Making a bootstrap see the offset charge of a Cooper-pair box with Josephson energy −2 cos φ − 3 cos 4φ

An island has H = 4(n − g)² + V in units of e²/2C, with V = −2 cos φ − 3 cos 4φ and offset charge g = 0.25. The phase has period 2π, and n = −i d/dφ counts Cooper pairs, with no cut-off. Bound the ground energy E₀.

Bounds, including those on the charging energy, ε and the shift, are rounded outwards (lower ones down, upper ones up). Gaps and percentages come from the printed numbers.

The charging energy is 4n² − 2n + 0.25. With u = exp(iφ), n − g has the same commutators as n, so squares alone can't prove more than the ground energy at g = 0. But charges are integers, which makes P = n(n − 1) nonnegative.

Subtracting
  0.2n(n − 1)
leaves the charging energy 3.8n² − 1.8n + 0.25, which is at least 0.0368 for all real n. Its offset can only raise the energy, so E₀ ≥ 0.0368 + min ε, where ε is the local energy of any exp F under 3.8n² + V. Take
  F = 0.37 cos φ + 0.05 cos 4φ
  ∂F = −0.37 sin φ − 0.2 sin 4φ
  ε = −0.33611 − 0.594 cos φ + 0.26011 cos 2φ − 0.2812 cos 3φ + 0.04 cos 4φ + 0.2812 cos 5φ + 0.076 cos 8φ
A sum of squares proves ε ≥ −1.03, so E₀ ≥ −0.9932. On the charge states −1, 0, 1, 2,
  H = [6.25, −1, 0, 0; −1, 0.25, −1, 0; 0, −1, 2.25, −1; 0, 0, −1, 12.25],
and the vector (0.15, 1, 0.4, 0.03) gives E₀ ≤ −0.306.

Level L imposes ⟨O†O⟩ ≥ 0 on products of up to L of V's exponentials, or up to L − 1 and one charge, and ⟨O†PO⟩ ≥ 0 on products of up to L − 1. The duals are checked exactly. The gap is the distance to the best upper bound, relative to the shift E₀(g) − E₀(0) ≈ 0.146.

L | free moments | lower bound without P | with P | gap | seconds
1 | 10 | −1.20 | −1.20 | 5.6 | 0.01
2 | 32 | −0.531 | −0.393 | 0.075 | 0.03
3 | 56 | −0.528471 | −0.382124 | 3.6×10⁻⁴ | 0.2
4 | 80 | −0.52846923 | −0.38207269 | 4.0×10⁻⁶ | 0.5

A trial state with |n| ≤ 30 gives E₀ ≤ −0.38207211. At g = 0, the last bound without P and a similar trial state put E₀(0) in [−0.52846923, −0.52846922], so the shift lies in [0.14639653, 0.14639712]. At level 2 the heaviest term with P is about 1.6 O†PO, with O ≈ 1 − 0.1u − 0.2u⁻¹, rounded to tenths and without any smaller terms.

kept at level 3 (selected cases) | lower bound | part of the full gain
no P | −0.5285 | 0%
only ⟨P⟩ ≥ 0 | −0.5005 | 19.1%
⟨O†PO⟩ with up to one exponential | −0.3899 | 94.7%
everything | −0.3822 | 100%

The last optimum without P has ⟨n⟩ = g and ⟨n(n − 1)⟩ = −0.073, which no integer charge allows.

As the offset varies:

g | E₀, from level 3 and a trial state
0.1 | [−0.503007, −0.502979]
0.2 | [−0.431086, −0.431049]
0.3 | [−0.32906, −0.32875]
0.4 | [−0.23072, −0.23034]
0.5 | [−0.18764, −0.18749]